Moment hierarchy for the spin-1/2 Heisenberg model on a partly diamond-decorated hyperhoneycomb lattice, J = (1, 1, 1)

Spins 1/2 sit on the infinite hyperhoneycomb lattice with each bond of one kind replaced by a bonded pair of sites, each joined to both its ends. Its 3D cell has twelve sites (A1 to A4, B1 to B8), and A4(0,0,−1) is A4 shifted by (0,0,−1) cells. Each cell's 22 bonds form three symmetry classes:
class 1, J₁ = 1: A1–A2, A3–A4(0,0,−1) (original bonds, making dimers)
class 2, J₂ = 1: A1–B1, A1–B4, A1–B5(0,1,0), A1–B6(0,1,0), A2–B2, A2–B3, A2–B7(−1,0,0), A2–B8(−1,0,0), A3–B1, A3–B4, A3–B5, A3–B6, A4–B2, A4–B3, A4–B7, A4–B8 (making one-dimensional strands)
class 3, J₃ = 1: B1–B4, B2–B3, B5–B6, B7–B8 (making dimers)
H = Σ J Sᵢ·Sⱼ counts each bond once, with ħ = 1. Bound the ground-state energy per site, e.

Bounds and proved ranges are rounded outwards (lower ends down, upper ends up), and a tiny safety margin can shift even round values. Gaps and percentages come from the printed numbers.

Let c₁, c₂, c₃ be the means of ⟨S·S⟩ over each class. Then e = (1/6)c₁ + (4/3)c₂ + (1/3)c₃. Adding angular momenta shows c₁ + 4c₂ ≥ −7/4 on a five-arm star (A1, A2, B1, B4, B5(0,1,0), B6(0,1,0)) and 2c₂ + c₃ ≥ −3/4 on a triangle (A3, B1, B4). Multiplying by 1/6 and 1/3 and summing gives e ≥ −0.5417.

Any state bounds e from above. These repeat a unit along the given cell vectors, perhaps with commuting or disjoint gates on top, so that interval arithmetic can evaluate them on the infinite lattice.
optimized unit | repeated by | e ≤
twelve unentangled spins | (1,0,0) (0,1,0) (0,0,1) | −0.2916
twelve spins with 22 commuting gates exp(−iθSᶻSᶻ), one a bond, in local axes | (1,0,0) (0,1,0) (0,0,1) | −0.4102
one 12-site cluster | (1,0,0) (0,1,0) (0,0,1) | −0.4240
two 12-site clusters joined by four 4-site gates | (1,1,0) (1,0,−1) (1,−1,0) | −0.4244

The matrix ⟨P†Q⟩ over any list of operators is positive semidefinite in every state. A ground state averaged over symmetries keeps its energy, so entries can be equated under translations and 32 point operations, and many vanish or coincide by spin symmetries and time reversal. Optimizing over the remaining entries, or moments, is a semidefinite program, whose dual certificate is verified in interval arithmetic. Lists are centred on A1 and B1, with 1 included, and reach is the sum of an operator's sites' distances from the centre, in bonds. For example, with A1, A2, B1 as sites 0 to 2, the matrix's real part, summed over components, includes
P \ Q | S₀ | S₁ | S₂ | iS₀×S₁ | iS₀×S₂
S₀ | 3/4 | c₁ | c₂ | −c₁ | −c₂
S₁ | c₁ | 3/4 | ⟨S₁·S₂⟩ | c₁ | 0
S₂ | c₂ | ⟨S₁·S₂⟩ | 3/4 | 0 | c₂
iS₀×S₁ | −c₁ | c₁ | 0 | 3/8 − (1/2)c₁ | (1/2)⟨S₁·S₂⟩
iS₀×S₂ | −c₂ | 0 | c₂ | (1/2)⟨S₁·S₂⟩ | 3/8 − (1/2)c₂

rung | operators added (how many at each centre) | moments | e ≥ | relative gap to −0.4244 | uncertified c₁, c₂, c₃ | seconds
1 | Sᵢ to reach 1 (6+4) | 7 | −0.8751 | 106% | −0.750, −0.750, 0.748 | <0.1
2 | Sᵢ to reach 6 (88+82) | 197 | −0.8751 | 106% | −0.750, −0.749, 0.747 | 0.1
3 | Sᵢ·Sⱼ on bonds to reach 6 (29+29) | 258 | −0.5654 | 33% | −0.445, −0.362, −0.026 | 0.1
4 | Sᵢ×Sⱼ on bonds to reach 8 (53+45) | 514 | −0.4762 | 12% | −0.300, −0.272, −0.192 | 0.4
5 | rank-2 SᵢSⱼ on bonds to reach 6 (29+29) | 514 | −0.4737 | 12% | −0.296, −0.300, −0.071 | 0.4
6 | products of spins two steps apart to reach 3 (42+39) | 787 | −0.4573 | 7.8% | −0.258, −0.296, −0.058 | 0.7
7 | three-spin products to reach 3 (72+40) | 1331 | −0.4407 | 3.8% | −0.248, −0.298, −0.007 | 2
8 | Sᵢ·Sⱼ on bonds to reach 7 (47+43); Sᵢ×Sⱼ on bonds to reach 10 (85+77); rank-2 SᵢSⱼ on bonds to reach 7 (47+43); products of spins two steps apart to reach 6 (174+153); three-spin products to reach 7 (176+144) | 4468 | −0.4387 | 3.4% | −0.242, −0.297, −0.007 | 32
Rank 2 is the symmetric traceless part of the tensor product, and pairs two steps apart get all three products. Three-spin products live on connected triples, as Sᵢ(Sⱼ·Sₖ) and Sᵢ·(Sⱼ×Sₖ). The levels of a four-arm star require c₁ + 3c₂ ≥ −1.5, but rungs 1, 2 and 3 have −3.000, −2.997 and −1.531. Rung 4 has −1.116.

Starting from rung 7's −0.4407, each group of operators is either dropped or extended by one shell, and the extensions' gains were used to choose rung 8:
operators | e ≥ if dropped | next reach (how many) | moments | e ≥ if extended
Sᵢ | −0.4453 | 7 (140+124) | 1729 | −0.4407
Sᵢ·Sⱼ on bonds | −0.4408 | 7 (47+43) | 1417 | −0.4407
Sᵢ×Sⱼ on bonds | −0.4452 | 9 (79+69) | 1602 | −0.4404
rank-2 SᵢSⱼ on bonds | −0.4407 | 7 (47+43) | 1417 | −0.4407
products of spins two steps apart | −0.4432 | 4 (96+81) | 1648 | −0.4400
three-spin products | −0.4573 | 4 (80+64) | 1454 | −0.4403
Dropping three-spin products costs most, 0.0166 or 102% of that rung's gap. Of the extensions that were run, that of products of spins two steps apart gains most, 0.0007 or 4.3% of that rung's gap. Adding Sᵢ·Sⱼ on bonds gained 0.3097 at first, but only 0.0001 of that is lost by dropping them now.

Rung 8 raises the −0.5417 worked out above to −0.4387, with a separate certificate that isn't printed. So −0.4387 ≤ e ≤ −0.4244, which is 0.1328 to 0.1471 below the unentangled state's −0.2916. Diagonalizing 12 sites with periods (1,0,0) (0,1,0) (0,0,1) gives an uncertified −0.4469, which the lower bound rules out for the infinite lattice. Minimizing and maximizing a mean under rung 7 and e ≤ −0.4244 bounds it too.
symmetry-averaged mean | rung 8, uncertified | best trial state | proved range
c₁ | −0.242 | −0.208 | −0.437 to −0.051
c₂ | −0.297 | −0.355 | −0.367 to −0.188
c₃ | −0.007 | 0.250 | ≥ −0.339
S·S on A1–A3 (2 steps) | 0.156 | not run | −0.013 to 0.235
S·S on A1–B2 (2 steps) | 0.148 | not run | −0.006 to 0.233
S·S on A1–B5 (3 steps) | −0.086 | not run | −0.251 to 0.105
S·S on A1–A4 (3 steps) | −0.107 | not run | not run
S·S on A1–A1(0,1,0) (4 steps) | 0.078 | not run | not run

At other values of the spin S, rung 7 and a state with commuting gates, its repeating unit and angles chosen afresh for each row, give these bounds, beside the rung's uncertified means, all divided by S²:
S | e/S² ≥ | e/S² ≤ | relative gap | c₁ | c₂ | c₃ | S·S on A1–A3
1 | −1.4778 | −1.3886 | 6.4% | −1.01 | −0.99 | 0.02 | 0.84
3/2 | −1.3627 | −1.3113 | 3.9% | −1.01 | −0.99 | 0.37 | 0.89
2 | −1.3092 | −1.2739 | 2.8% | −1.00 | −0.99 | 0.54 | 0.92
5/2 | −1.2786 | −1.2519 | 2.1% | −1.00 | −0.99 | 0.64 | 0.94
3 | −1.2587 | −1.2373 | 1.7% | −1.00 | −0.99 | 0.70 | 0.95